An off-centre donor in a parabolic well and a perpendicular magnetic field

The confinement has ω_z = 4, and B = 3 lies along z. In effective atomic units and without spin, H = ½(p + A)² + 8(z − 1)² − 1/r, with A = (−1.5y, 1.5x, 0). Enclose E, the lowest level with L_z = m = 0, in the 3D continuum.

Bounds, including intermediate ones, are rounded outwards (lower ones down, upper ones up). Gaps and percentages come from the printed numbers.

In this sector H = H₀ − 1/r with H₀ = ½p² + 1.125ρ² + 8z² − 16z + 8, where ρ² = x² + y². Its transverse frequency is 1.5. Its spectrum in the sector starts at E₀ = 1.5 + 0.5·4 = 3.5.

Dropping the harmonic terms leaves the Coulomb level n = 1, so E ≥ −1/2. By the diamagnetic inequality, 0.21(p + A)² − 1/r ≥ −0.5/0.42. The rest of H is at least 2.3931, so E ≥ 1.2026. Giving 0.225p² to the attraction puts its level n = 1 at −0.5/0.45. Then H₀ − 0.225p² starts at 3.5·√0.55 ≥ 2.5956. Together, E ≥ 1.4844. From above, the trial function e^(−λr) with nℓ = 1s has ⟨H⟩ = 0.5λ² − λ + 8 + 10.25/λ², and λ = 2.4 gives E ≤ 10.2596.

To prove E ≥ ε, show that H − ε has no negative eigenvalue. For a share t of the kinetic energy, write H − ε = [t(p² + λ²)/2 − 1/r] + W. The bracket is diagonal in the Sturmians, which are Coulomb functions with the common exponent λ and ⟨1/r⟩ = 1. Its entries are tλn − 1, with n = radial nodes + ℓ + 1, so only the first few are negative. If W ≥ 0, then W ≥ WP(PWP)⁻¹PW for any projector P (Aronszajn), and with P on a few Sturmians that leaves a finite matrix. For one function φ, with w = ⟨s, Wφ⟩ on each Sturmian s, the determinant changes sign, so that one negative eigenvalue is lifted, if ⟨φ, Wφ⟩ + Σw²/(tλn − 1) < 0. Sturmians left out of a table have w = 0.

Take t = 0.171, λ = 3.5 and ε = 2.13. Then H₀ − 0.0855p² starts at 3.5·√0.829 ≥ 3.1867. That is at least ε + tλ²/2 = 3.177375, so W ≥ 0. For the single Sturmian φ with nℓ = 1s,
  Wφ = [2.9015/r − 0.255 + 1.125ρ² + 8z² − 16z]φ.
The table has each operator's element between s and φ at λ = 1. By scaling, w is their sum with the weights −0.255/3.5 ≈ −0.072857, 1.125/3.5³ ≈ 0.026239, 8/3.5³ ≈ 0.18659 and −16/3.5² ≈ −1.3061, plus 2.9015 for s = φ.
s (nℓ) | overlap | ρ² | z² | z | w | tλn − 1 | w²/(tλn − 1)
1s | 1 | 2 | 1 | 0 | 3.068 | −0.4015 | −23.44
2s | −√2/2 | −3√2 | −3√2/2 | 0 | −0.4556 | 0.197 | 1.054
2p | 0 | 0 | 0 | √2 | −1.847 | 0.197 | 17.32
3s | 0 | 2√3 | √3 | 0 | 0.4141 | 0.7955 | 0.2156
3p | 0 | 0 | 0 | −√2/2 | 0.9236 | 0.7955 | 1.072
3d | 0 | −√6 | √6 | 0 | 0.3928 | 0.7955 | 0.1940
4s | 0 | −1 | −1/2 | 0 | −0.1195 | 1.394 | 0.010
4d | 0 | 1 | −1 | 0 | −0.1604 | 1.394 | 0.018
The last column and ⟨φ, Wφ⟩ = 3.068 add up to −0.49 < 0. That lifts the bracket's only negative entry, so E ≥ 2.13.

Now P takes all Sturmians with n ≤ N. The upper bound is Rayleigh–Ritz's in the same shells, with its own λ, and both are checked in interval arithmetic.
N | functions | λ | t | lower | upper | gap/binding | seconds, given λ
1 | 1 | 3.5 | 0.171 | 2.13 | 10.3 | 9.2 | 0.03
2 | 3 | 3.5 | 0.124 | 2.51 | 4.5 | 2.2 | 0.04
3 | 6 | 3.5 | 0.1144 | 2.591 | 3.07 | 0.54 | 0.03
5 | 15 | 4 | 0.0911 | 2.6079 | 2.708 | 0.11 | 0.03
7 | 28 | 4 | 0.09084 | 2.6104 | 2.623 | 0.014 | 0.03
10 | 55 | 5 | 0.06228 | 2.61062 | 2.61148 | 9.7e-4 | 0.1
14 | 105 | 6 | 0.04498 | 2.610711 | 2.6107320 | 2.4e-5 | 0.2
20 | 210 | 8 | 0.02633 | 2.61072584 | 2.61072609 | 2.8e-7 | 0.5
The binding energy obeys 0.88927391 ≤ E₀ − E ≤ 0.88927416, and relative gaps use its lower end. The earlier lower bounds fall short of the best upper one by 350% (free atom), 158% (diamagnetic inequality), 127% (shared kinetic energy) and 54% (one-function projection). For a host like ZnO (mass 0.27, permittivity 8) the energy unit is 115 meV, so this level lies about 102 meV below E₀ at 803 T.

Keeping only the lowest angular momenta, at N = 14 and the same λ, with t searched afresh:
max ℓ | its weight in ψ at N = 20 (uncertified) | lower | upper
0 | 0.3763 | 1.79 | 10.0
1 | 0.4771 | 2.35 | 4.1
2 | 0.1352 | 2.588 | 2.76
3 | 0.0070 | 2.6097 | 2.646
4 | 0.0029 | 2.6099 | 2.630

The best Ritz function's moments (uncertified), with the first trial's in brackets, are ⟨1/r⟩ ≈ 0.923 (2.40), ⟨ρ²⟩ ≈ 0.597 (0.347), ⟨z²⟩ ≈ 1.04 (0.174) and ⟨z⟩ ≈ 0.953 (0).

Other levels, bounded the same way:
sector | level | lower | upper | level − E ≥ | ≤
m = −1 | 1 | 2.78385 | 2.78391 | 0.17312 | 0.17319
m = −2 | 1 | 2.88183 | 2.88184 | 0.27110 | 0.27112
m = −3 | 1 | 2.94799 | 2.94800 | 0.33726 | 0.33728

Varying a factor on the confining frequencies:
factor | E₀ | binding at least | at most
0.3 | 2.1 | 1.13974 | 1.13975
0.7 | 2.9 | 0.93892 | 0.93895
1 | 3.5 | 0.88927 | 0.88928
1.4 | 4.3 | 0.86146 | 0.86147